Anticommutators of three-fermion operators for the Hubbard model on an open chain of four sites

The number of electrons is free. H is the hopping below for each spin, plus U(n↑ − ½)(n↓ − ½) on each site. Enclose the lowest eigenvalue E₀ for
  (a) the hopping (−c₁†c₂ − c₂†c₃ − c₃†c₄ + h.c.), with U = 32
  (b) the hopping (−c₁†c₂ − 4c₂†c₃ − c₃†c₄ + h.c.), with U = 8, 16, 16, 8 site by site
  (c) the hopping (−c₁†c₂ − 2c₂†c₃ − c₃†c₄ + h.c.), with U = 32
  (d) the hopping (−2c₁†c₂ − 3c₂†c₃ − 2c₃†c₄ + h.c.), with U = 8

Bounds are rounded outwards (lower ones down, upper ones up). Percentages come from the rounded numbers as printed.

(a) For the annihilator χ of one site and spin, let ζ = 2n − 1 for the opposite spin there. Let η be (U/8)ζχ plus each neighbour's annihilator times a share of that bond's hopping. Then η†η + ηη† is the number r², the sum of the squared coefficients. With A = rχ + η and B = rχ − η, A†A + BB† = 2r(r + K), where K is the site's shares of the bonds plus half its interaction. So K ≥ −r. Take
  at c₁, η = 4ζc₁ − (1/2)c₂, r² = 16 + 1/4 = 65/4
  at c₂, η = 4ζc₂ − (1/2)c₁ − (1/2)c₃, r² = 16 + 1/4 + 1/4 = 33/2
  at c₃, η = 4ζc₃ − (1/2)c₂ − (1/2)c₄, r² = 16 + 1/4 + 1/4 = 33/2
  at c₄, η = 4ζc₄ − (1/2)c₃, r² = 16 + 1/4 = 65/4
Each bond's two shares add up to its hopping, so H is the sum of the K over sites and spins, and E₀ ≥ −2(√65/2 + √66/2 + √66/2 + √65/2) = −2√65 − 2√66 ≥ −32.3726.

For an upper bound, use a product of dimers, between which hopping has mean 0. A dimer with hopping t and repulsions U and U′ has the ground-state energy −√(4t² + (U + U′)²/16), and a lone electron has −U/4. Take the dimers 1–2 and 3–4. Then E₀ ≤ −√(4 + 256) − √(4 + 256) = −4√65 ≤ −32.2490.

Hence −32.3726 ≤ E₀ ≤ −32.2490, a gap of 50% of the trial energy's depth below the level of separate atoms (at −32). Numerically (uncertified) E₀ ≈ −32.2946, so the lower bound has 63% of the slack.

(b) Take
  at c₁, η = ζc₁ − (1/2)c₂, r² = 1 + 1/4 = 5/4
  at c₂, η = 2ζc₂ − (1/2)c₁ − 2c₃, r² = 4 + 1/4 + 4 = 33/4
  at c₃, η = 2ζc₃ − 2c₂ − (1/2)c₄, r² = 4 + 4 + 1/4 = 33/4
  at c₄, η = ζc₄ − (1/2)c₃, r² = 1 + 1/4 = 5/4
So E₀ ≥ −2(√5/2 + √33/2 + √33/2 + √5/2) = −2√5 − 2√33 ≥ −15.9613.

Take the dimer 2–3, and one electron on each remaining site. Then E₀ ≤ −√(64 + 64) − 2 − 2 = −4 − 8√2 ≤ −15.3137.

Hence −15.9613 ≤ E₀ ≤ −15.3137, a gap of 20% of the trial energy's depth below the level of separate atoms (at −12). Numerically E₀ ≈ −15.5026, so the lower bound has 71% of the slack.

(c) Take
  at c₁, η = 4ζc₁ − (1/2)c₂, r² = 16 + 1/4 = 65/4
  at c₂, η = 4ζc₂ − (1/2)c₁ − c₃, r² = 16 + 1/4 + 1 = 69/4
  at c₃, η = 4ζc₃ − c₂ − (1/2)c₄, r² = 16 + 1 + 1/4 = 69/4
  at c₄, η = 4ζc₄ − (1/2)c₃, r² = 16 + 1/4 = 65/4
So E₀ ≥ −2(√65/2 + √69/2 + √69/2 + √65/2) = −2√65 − 2√69 ≥ −32.7378.

Take the dimer 2–3, and one electron on each remaining site. Then E₀ ≤ −√(16 + 256) − 8 − 8 = −16 − 4√17 ≤ −32.4924.

Hence −32.7378 ≤ E₀ ≤ −32.4924, a gap of 50% of the trial energy's depth below the level of separate atoms (at −32). Numerically E₀ ≈ −32.5840, so the lower bound has 63% of the slack.

(d) Take
  at c₁, η = ζc₁ − (1/2)c₂, r² = 1 + 1/4 = 5/4
  at c₂, η = ζc₂ − (3/2)c₁ − (3/2)c₃, r² = 1 + 9/4 + 9/4 = 11/2
  at c₃, η = ζc₃ − (3/2)c₂ − (3/2)c₄, r² = 1 + 9/4 + 9/4 = 11/2
  at c₄, η = ζc₄ − (1/2)c₃, r² = 1 + 1/4 = 5/4
So E₀ ≥ −2(√5/2 + √22/2 + √22/2 + √5/2) = −2√5 − 2√22 ≥ −13.8530.

Take the dimers 1–2 and 3–4. Then E₀ ≤ −√(16 + 16) − √(16 + 16) = −8√2 ≤ −11.3137.

Hence −13.8530 ≤ E₀ ≤ −11.3137, a gap of 77% of the trial energy's depth below the level of separate atoms (at −8). Numerically E₀ ≈ −12.8455, so the upper bound has 60% of the slack.